7 + 5 unequal charges on the sphere S³ with the Riesz repulsion 1/r²

12 classical particles lie on the unit sphere in ℝ⁴: 7 of kind A with charge q = 1 and 5 of kind B with charge q = 3. A pair at chord distance r has the energy qq′ times 1/r². Enclose the lowest total energy E₀.

Bounds are rounded outwards (lower ones down, upper ones up). Unless stated otherwise, gaps come from the printed bounds, and shares of the gap are rounded so that they add up.

With t = x·y = 1 − r²/2, two unit charges have f(t) = 1/(2 − 2t). The zonal polynomials of S³ are P₁ = t, P₂ = (4t² − 1)/3, P₃ = 2t³ − t, P₄ = (16t⁴ − 12t² + 1)/5, … By the addition theorem, Σ_ij z_i z_j P_k(t_ij) ≥ 0 for any weights z.

First take z = q. Then any h = Σ c_k P_k ≤ f with c₁, c₂, … ≥ 0 gives E₀ ≥ [484c₀ − 52h(1)]/2, as Σq = 22 and Σq² = 52. That is the Delsarte–Yudin problem for M = 121/13 ≈ 9.308 equal particles. If their low multipoles vanished, a particle's partners would have Σ t^j = M⟨t^j⟩ − 1, with the uniform average ⟨t^j⟩, that is −1, 1.3269, −1, 0.1635, … The best h of degree m touches f at the nodes t of their Gauss or Radau rule, with weights w, and proves 26 Σ w f. The table uses the unrounded t and w.
m | t (w) | f(t) | lower bound
1 | −0.120 (8.31) | 0.4463 | 96.3
2 | −1 (1.31), 0.045 (6.99) | 0.2500, 0.5234 | 103.72
3 | −0.792 (2.02), 0.096 (6.29) | 0.2790, 0.5530 | 105.03

A single h touches f at the same t for all pairs, whatever their charges. Instead give pairs of the kinds a and b their own h_ab = c_ab + Σ G_k[a, b] P_k ≤ f. If the matrices G_k are positive semidefinite, each multipole term T_k = ½ Σ_ij q_i q_j G_k[a_i, a_j] P_k(t_ij) is nonnegative, and E is a constant plus Σ_pairs qq′(f − h_ab) + Σ T_k. A certificate of degree 3, checked in interval arithmetic, is
h_AA = 0.6624 + 0.829 P₁ + 0.636 P₂ + 0.322 P₃
h_AB = 0.6287 + 0.664 P₁ + 0.401 P₂ + 0.132 P₃
h_BB = 0.5833 + 0.532 P₁ + 0.253 P₂ + 0.055 P₃
The G_k pass an exact positivity test, with determinants 0.00013, 0.00011, 0.00029. The constant is qq′c_ab for each pair, less ½q² Σ_k G_k[a, a] for each particle:
E₀ ≥ 21 × 0.6624 + 105 × 0.6287 + 90 × 0.5833 − 3.5 × 1.787 − 22.5 × 0.84 = 107.2664.

Semidefinite programs give the best certificates. The middle columns are the dual optimum's nearest shell with at least 0.05 partners, as t (partners), and are uncertified.
degree | A around A | A around B | B around B | lower bound | seconds
1 | 0.011 (6) | −0.085 (7) | −0.19 (4) | 96.7 | 0.07
2 | 0.255 (3.98) | 0.102 (6.35) | −0.083 (3.27) | 104.69 | 0.1
3 | 0.453 (2.55) | 0.193 (5.46) | −0.098 (3.3) | 107.300 | 0.1
4 | 0.424 (3.36) | 0.201 (4.78) | −0.077 (3.53) | 107.359 | 0.2
7 | 0.414 (3.11) | 0.201 (5.02) | −0.063 (3.28) | 107.387 | 0.3
14 | 0.414 (3.11) | 0.201 (5.02) | −0.063 (3.28) | 107.387 | 0.6

The best of 800 numerical descents has its nearest pairs in these ranges (up to four in a row).
pairs | t (partners) | energy of all such pairs
A around A | 0.57 (0.29), 0.49 to 0.36 (2.29), −0.03 (0.57), −0.45 (1.14) | 12.2369
A around B | 0.31 to 0.18 (4.4), 0.11 (0.4), −0.04 (0.4), −0.57 (0.4) | 56.8980
B around B | −0.01 (0.8), −0.08 to −0.11 (2.4), −0.8 to −0.85 (0.8) | 38.6584
So 107.387 ≤ E₀ ≤ 107.794. Relative to the upper bound, the gap is 2.6% with a single h of degree 3, and with matrices 10% at degree 1, 2.9% at 2, 0.46% at 3, 0.40% at 4, 0.38% at 7 and 0.38% at 14.

From unrounded values, the last gap comes from f − h on AB pairs (30%), T₄ (18%), f − h on AA pairs (16%), T₂ (12%) and other terms, each no larger (24% in all). In the degree-14 certificate, the top eigenvectors of G₁, G₂, …, times the charges, weight a B 2.36, 1.8, 1.05, −0.08, −1.67 times as much as an A, against the charge ratio 3.